A lower bound on the ⁴S° energy of Cs⁵⁰⁺ from three moments of the distance between electrons

In Cs⁵⁰⁺, N = 5 electrons move around a fixed nucleus of charge Z = 55. In atomic units their nonrelativistic Hamiltonian is H = Σ h_i + Σ 1/r_ij, with h = −½∇² − Z/r and the second sum over the 10 pairs. We bound E, the lowest energy with total spin S = 3/2, orbital angular momentum L = 0 and odd parity, in the continuum and not just in a basis set. H conserves those and the z components of S and L, so we fix them all. States and levels of H always mean those of this sector. Working is shown rounded, but the final bounds have been verified in interval arithmetic from the exact integrals. Bounds on E are rounded outwards, and the windows between them come from the printed numbers. Some other working uses unrounded values, so its last digits may not match, and a number printed as zero may only be small.

Shells and pairs
The levels of h are −Z²/2n², which is −1512.5 for the K shell (1s) and −378.125 for the L shell (2s and 2p). Call everything orthogonal to them external, or X. There h ≥ −Z²/18 = −168.1. The lowest occupation of the shells is K²L³, with a one-electron energy of −(11/8)Z² = −4159.375. Its only ⁴S° term comes from the configuration 1s² 2p³.

The mean of any function of r₁₂ in a pair state is a combination of the direct and exchange radial integrals F^k and G^k of its k-th Legendre component. For Z = 1 these are:
integral | r₁₂ | 1/r₁₂ | 1/r₁₂²
F⁰(1s,1s) | 35/16 | 5/8 | 2/3
F⁰(1s,2s) | 1007/162 | 17/81 | 0.09007
G⁰(1s,2s) | −896/19683 | 16/729 | 512/10935
F⁰(1s,2p) | 2549/486 | 59/243 | 0.08833
G¹(1s,2p) | −896/2187 | 112/2187 | 256/3645
F⁰(2s,2s) | 2167/256 | 77/512 | 4/105
F⁰(2s,2p) | 2001/256 | 83/512 | 17/420
G¹(2s,2p) | −837/256 | 45/512 | 3/56
F⁰(2p,2p) | 1815/256 | 93/512 | 11/210
F²(2p,2p) | −165/256 | 45/512 | 2/21

They scale as 1/Z, Z and Z². Here are the pair states at Z = 55, with the mean number of pairs that the ⁴S° term has in each.
pair | number | integrals | ⟨r₁₂⟩ | ⟨1/r₁₂⟩ | ⟨1/r₁₂²⟩
1s² ¹S | 1 | F⁰ | 0.03977 | 34.38 | 2017
1s2s ¹S | 0 | F⁰ + G⁰ | 0.1122 | 12.75 | 414.1
1s2s ³S | 0 | F⁰ − G⁰ | 0.1138 | 10.34 | 130.8
1s2p ¹P° | 3/2 | F⁰ + (1/3)G¹ | 0.09288 | 14.29 | 338.0
1s2p ³P° | 9/2 | F⁰ − (1/3)G¹ | 0.09784 | 12.42 | 196.4
2s² ¹S | 0 | F⁰ | 0.1539 | 8.271 | 115.2
2s2p ¹P° | 0 | F⁰ + (1/3)G¹ | 0.1223 | 10.53 | 176.5
2s2p ³P° | 0 | F⁰ − (1/3)G¹ | 0.1619 | 7.305 | 68.42
2p² ¹S | 0 | F⁰ + (2/5)F² | 0.1242 | 11.92 | 273.7
2p² ³P | 3 | F⁰ − (1/5)F² | 0.1313 | 9.023 | 100.8
2p² ¹D | 0 | F⁰ + (1/25)F² | 0.1284 | 10.18 | 170.0
The pairs 2s² ¹S and 2p² ¹S have the same symmetry. The element between them, −G¹(2s,2p)/√3, is 0.03432 for r₁₂ and −2.791 for 1/r₁₂.

The upper bound
Summed over the pairs, the repulsion is 34.38 + (3/2)·14.29 + (9/2)·12.42 + 3·9.023 = 138.8, so the hydrogenic state has the energy −4020.6. With Z − q in place of Z in its orbitals, it has −(11/8)(Z² − q²) + 2.523(Z − q). That is least at q = 0.917, and gives E ≤ −4021.7. Hydrogenic orbitals with the separate charges 54.6 for 1s and 52.7 for 2p give E ≤ −4022.7.

A first lower bound
Bazley's inequality says that 1/r₁₂ ≥ Π(Π r₁₂ Π)⁻¹Π for any projector Π on pair states. For each pair we may choose Π according to where the other electrons are, since that commutes with everything that acts on the pair. Take Π to project on the KK, KL or LL pair states, whichever makes the number of K electrons 2. The resulting Hamiltonian conserves the occupation of the shells. With two K electrons, each pair within the K and L shells keeps a repulsion of 1/⟨r₁₂⟩. The exception is 2s² ¹S with 2p² ¹S, whose 2 × 2 matrix has to be inverted. That gives them 6.924 and 8.579, with −1.913 between them. All other pairs keep nothing.

In K²L³ the repulsion kept is 25.14 + (3/2)·10.77 + (9/2)·10.22 + 3·7.619 = 110.1, which gives an energy of −4049.2. In K²L²X, the K and L electrons must have spin 1. Of such terms, 1s² 2s 2p ³P° keeps the least repulsion, 25.14 + (1/2)·8.913 + (3/2)·8.784 + (1/2)·10.77 + (3/2)·10.22 + 6.175 = 69.7. In the same way, each other occupation that occurs in the sector has a floor under its energy.
occupation | one-electron energy ≥ | lowest term | repulsion kept | floor
K²L²X | −3949.3 | 1s² 2s 2p ³P° | 69.7 | −3879.6
K²LX² | −3739.2 | 1s² 2s ²S | 42.8 | −3696.5
KL⁴ | −3025.0 | – | 0 | −3025.0
KL³X | −2814.9 | – | 0 | −2814.9
KL²X² | −2604.9 | – | 0 | −2604.9
L⁵ | −1890.6 | – | 0 | −1890.6
L⁴X | −1680.6 | – | 0 | −1680.6
L³X² | −1470.5 | – | 0 | −1470.5
Of the remaining occupations that symmetry doesn't rule out, K²X³ has the lowest floor, −3504.0.
Every floor is higher, so E ≥ −4049.3.

Spending the spare energy
The other occupations have energy to spare, and we can trade it for more repulsion in the lowest one. Write V = 1/r₁₂, W = Π(Π r₁₂ Π)⁻¹Π and Q = 1 − Π. Bazley's inequality loses Δ = ΠVΠ − W. For any operator Y, expanding (1 − r₁₂Y)†V(1 − r₁₂Y) ≥ 0 gives V ≥ Y + Y† − Y†r₁₂Y. With Y = (1 − τ)W + τVΠ, that is V ≥ ΠVΠ − (1 − τ)²Δ + τ(QVΠ + ΠVQ). The last term takes the pair out of Π, and we remove it by completing a square with any κ > 0:
V ≥ ΠVΠ − (1 − τ)²Δ − τ²σ²/κ − κQ, where σ² = ΠV²Π − (ΠVΠ)².
The best τ is Δκ/(Δκ + σ²), which recovers τΔ. In return, a pair that is outside Π now attracts with strength κ. We use this only where the other electrons' shells are those of K²L³ less a pair in Π, with its own κ and τ for KK, KL and LL pairs, and keep Bazley's inequality elsewhere.

For example, 1s2p ³P° has Δ = 12.42 − 1/0.09784 = 2.19 and σ² = 196.4 − 12.42² = 42.2. For small κ a class of pairs recovers about κΔ²/σ². Summed over the pairs:
pairs | Δ | σ² | Δ²/σ²
KK | 9.23 | 835 | 0.10
KL | 15.2 | 391 | 0.59
LL | 4.21 | 58.2 | 0.30

Each other occupation pays for every pair whose removal leaves the same shells as removing a pair from K²L³. Its spare energy, the height of its floor above −4049.2, has to cover both that payment and the gain in the bound.
occupation | spare energy | payment
K²L²X | 169.6 | 2κ_KL + 2κ_LL
K²LX² | 352.8 | κ_LL
KL⁴ | 1024 | 4κ_KK + 6κ_KL
KL³X | 1234 | κ_KK + 3κ_KL
KL²X² | 1444 | κ_KL
L⁵ | 2159 | 10κ_KK
L⁴X | 2369 | 4κ_KK
L³X² | 2579 | κ_KK

The occupation with the least to spare for each payment is K²L²X. A unit of its spare energy buys at first 0.59/2 = 0.29 from KL pairs or 0.30/2 = 0.15 from LL pairs. It pays nothing for KK pairs, so only the other occupations limit κ_KK. We optimize the prices in several forms, to two digits, and note which occupation has the least left over.
form | κ_KK | κ_KL | κ_LL | least left over | gain
all equal | 38 | 38 | 38 | K²L²X | 14.9
only KK pairs | 210 | 0 | 0 | L⁵ | 6.5
only KK and KL pairs | 130 | 76 | 0 | K²L²X | 16.8
only KK and LL pairs | 210 | 0 | 79 | K²L²X | 10.0
all free | 170 | 53 | 22 | K²L²X | 18.8

The proof
KK pairs: σ²/κ is 835/170 = 4.91, so take τ = 0.65 ≈ 9.23/(9.23 + 4.91). The loss is 0.35²·9.23 + 0.65²·4.91 = 3.21.
KL pairs: σ²/κ is 391/53 = 7.37, so take τ = 0.67 ≈ 15.2/(15.2 + 7.37). The loss is 0.33²·15.2 + 0.67²·7.37 = 4.96.
LL pairs: σ²/κ is 58.2/22 = 2.65, so take τ = 0.61 ≈ 4.21/(4.21 + 2.65). The loss is 0.39²·4.21 + 0.61²·2.65 = 1.63.
So K²L³ keeps a repulsion of 138.8 − 9.8 = 129.0, for an energy of −4030.4. After paying, the lowest other floors are −3879.6 − 2·53 − 2·22 = −4029.6 for K²L²X, −3025.0 − 4·170 − 6·53 = −4023.0 for KL⁴ and −3696.5 − 22 = −3718.5 for K²LX².

Result
−4030.5 ≤ E ≤ −4022.7. The window of 7.8 is 5.6% of the hydrogenic state's repulsion, where Bazley's inequality alone left 26.6. For comparison, we try the hydrogenic states of six other terms, each at its best q. Only 1s² 2s² 2p with 1s² 2p³ ²P° comes out below our window. It has a repulsion of 2.328Z, so with q = 0.846 its energy is at most −4032.3. That proves that the lowest ⁴S° state lies at least 1.8 above the lowest ²P° state.